Bounds on the addition energy of an 11-site piece of the triangular lattice in the Hubbard model

The sites, with one orbital each, lie on a triangular grid:

         1
   2   3   4   5   6
 7       8       9
  10  11

The 14 nearest-neighbour bonds are 2–3–4–5–6, 10–11, 1–3, 1–4, 2–7, 3–8, 4–8, 5–9, 6–9, 7–10 and 8–11. The Hamiltonian is H = −t Σ hᵢⱼ + U Σ nᵢ↑nᵢ↓, where hᵢⱼ = Σσ (c†ᵢσ cⱼσ + h.c.) hops along a bond. Here t = 1 and U = 2, so energies are in units of t.

E(N) is the lowest energy of this finite lattice model with N electrons and any spin. We bound Δ = E(11) + E(9) − 2E(10).

Bounds are rounded outwards (lower ones down, upper ones up). Differences and percentages come from the printed numbers.

The one-electron levels are −2.9401, −2.0204, −1.5391, −1.0376, −0.1111, 0.3762, 1 (twice), 1.2592, 1.8705 and 2.1424, so 10 free electrons close a shell below a gap of 0.4873. Site by site, the frontier orbitals are (0.55, −0.40, −0.20, 0.26, 0.11, −0.12, 0.15, −0.43, −0.12, 0.42, −0.11) at −0.1111 and (0.48, 0.03, 0.26, −0.44, −0.41, 0.30, −0.27, −0.17, 0.30, 0.07, 0.24) at 0.3762.

energy | N = 9 | N = 10 | N = 11 | second difference
free electrons | −15.1855 | −15.2966 | −14.9204 | 0.4873
least interaction energy | 0 | 0 | 0 | 0
best determinant found (upper bounds) | −11.570 | −10.672 | −9.438 | 0.336
Lanczos vector (upper bounds) | −12.095 | −11.306 | −10.091 | 0.426

The Lanczos vectors have spins 1/2, 0 and 1/2. To prove Δ > 0, lower bounds on E(9) and E(11) must add up to more than 2×(−11.306) = −22.612. For each N we minimize ⟨H⟩ over moments for which ⟨A†B⟩ is a positive semidefinite matrix and ⟨A†(Σnᵢ − N)⟩ = 0, averaging over the symmetry (6↔9), and verify the dual solution in interval arithmetic. For N = 9 and 11 every multiplet has a member with total Sᶻ = ½, so that is fixed too. Rung 0 draws A and B from 1, cᵢσ, nᵢ, nᵢ↑nᵢ↓, cᵢ↑cᵢ↓ and the spins Sᵢ, and each later rung adds a family, all together with adjoints, spin-rotated images and i ↔ j.

rung | added | most moments | seconds | E(9) ≥ | E(10) ≥ | E(11) ≥ | Δ ≥ | Δ ≤
0 | – | 625 | 1 | −15.185 | −15.192 | −14.517 | −7.090 | 8.198
1 | nᵢ↓cᵢ↑ on the 11 sites | 899 | 1.6 | −12.531 | −11.942 | −10.786 | −0.705 | 1.698
2 | Sᶻᵢcⱼ↑ + S⁻ᵢcⱼ↓ on the 14 bonds | 2290 | 18 | −12.255 | −11.540 | −10.344 | 0.013 | 0.894
3 | c†ᵢσ cⱼσ′ and cᵢσ cⱼσ′ on the 14 bonds | 4158 | 72 | −12.244 | −11.519 | −10.322 | 0.046 | 0.852

Rung 2 is the first to prove Δ > 0. By the last, 10 electrons are favoured over both 9 and 11 for every chemical potential between −11.306 + 12.244 = 0.938 and −10.322 + 11.306 = 0.984. The last brackets on the three energies are 0.149, 0.213 and 0.231 wide, which makes that on Δ 0.806 wide, or 189% of the trial states' |Δ|.

Rung 2 gives these bounds when it is told less about the sector.

rung 2 with | E(9) ≥ | E(10) ≥ | E(11) ≥ | Δ ≥ | Δ ≤
no condition on Sᶻ | −12.304 | −11.540 | −10.398 | −0.090 | 0.894
only ⟨Σnᵢ⟩ = N | −12.304 | −11.540 | −10.398 | −0.090 | 0.894

These are some of the last rung's uncertified moments, with the symmetry-averaged trial states' in brackets.

moment | N = 9 | N = 10 | N = 11
⟨n₁⟩ | 0.820 (0.824) | 0.930 (0.898) | 1.044 (1.061)
⟨n₂⟩ | 0.954 (0.970) | 1.044 (1.073) | 1.090 (1.099)
⟨n₃⟩ | 0.773 (0.761) | 0.895 (0.910) | 0.949 (0.938)
⟨n₄⟩ | 0.721 (0.703) | 0.865 (0.868) | 1.004 (1.031)
⟨n₅⟩ | 0.709 (0.697) | 0.792 (0.770) | 0.982 (0.994)
⟨n₆⟩ | 0.665 (0.657) | 0.737 (0.724) | 0.874 (0.855)
⟨n₇⟩ | 0.922 (0.925) | 0.989 (0.999) | 1.038 (1.031)
Σ⟨nᵢ↑nᵢ↓⟩ | 1.146 (1.254) | 1.477 (1.629) | 1.851 (2.019)

Around other electron numbers, rung 2 gives:

N | E(N) ≥ | E(N) ≤ | Δ ≥ | trial Δ | Δ ≤
6 | −11.718 | −11.626 | – | – | –
7 | −12.386 | −12.287 | 0.148 | 0.360 | 0.558
8 | −12.708 | −12.588 | 0.535 | 0.794 | 1.034
9 | −12.255 | −12.095 | −0.058 | 0.296 | 0.616
10 | −11.540 | −11.306 | 0.013 | 0.426 | 0.894
11 | −10.344 | −10.091 | −0.224 | 0.266 | 0.772
12 | −8.866 | −8.610 | −0.042 | 0.479 | 0.991
13 | −6.918 | −6.650 | −0.305 | 0.237 | 0.773
14 | −4.739 | −4.453 | – | – | –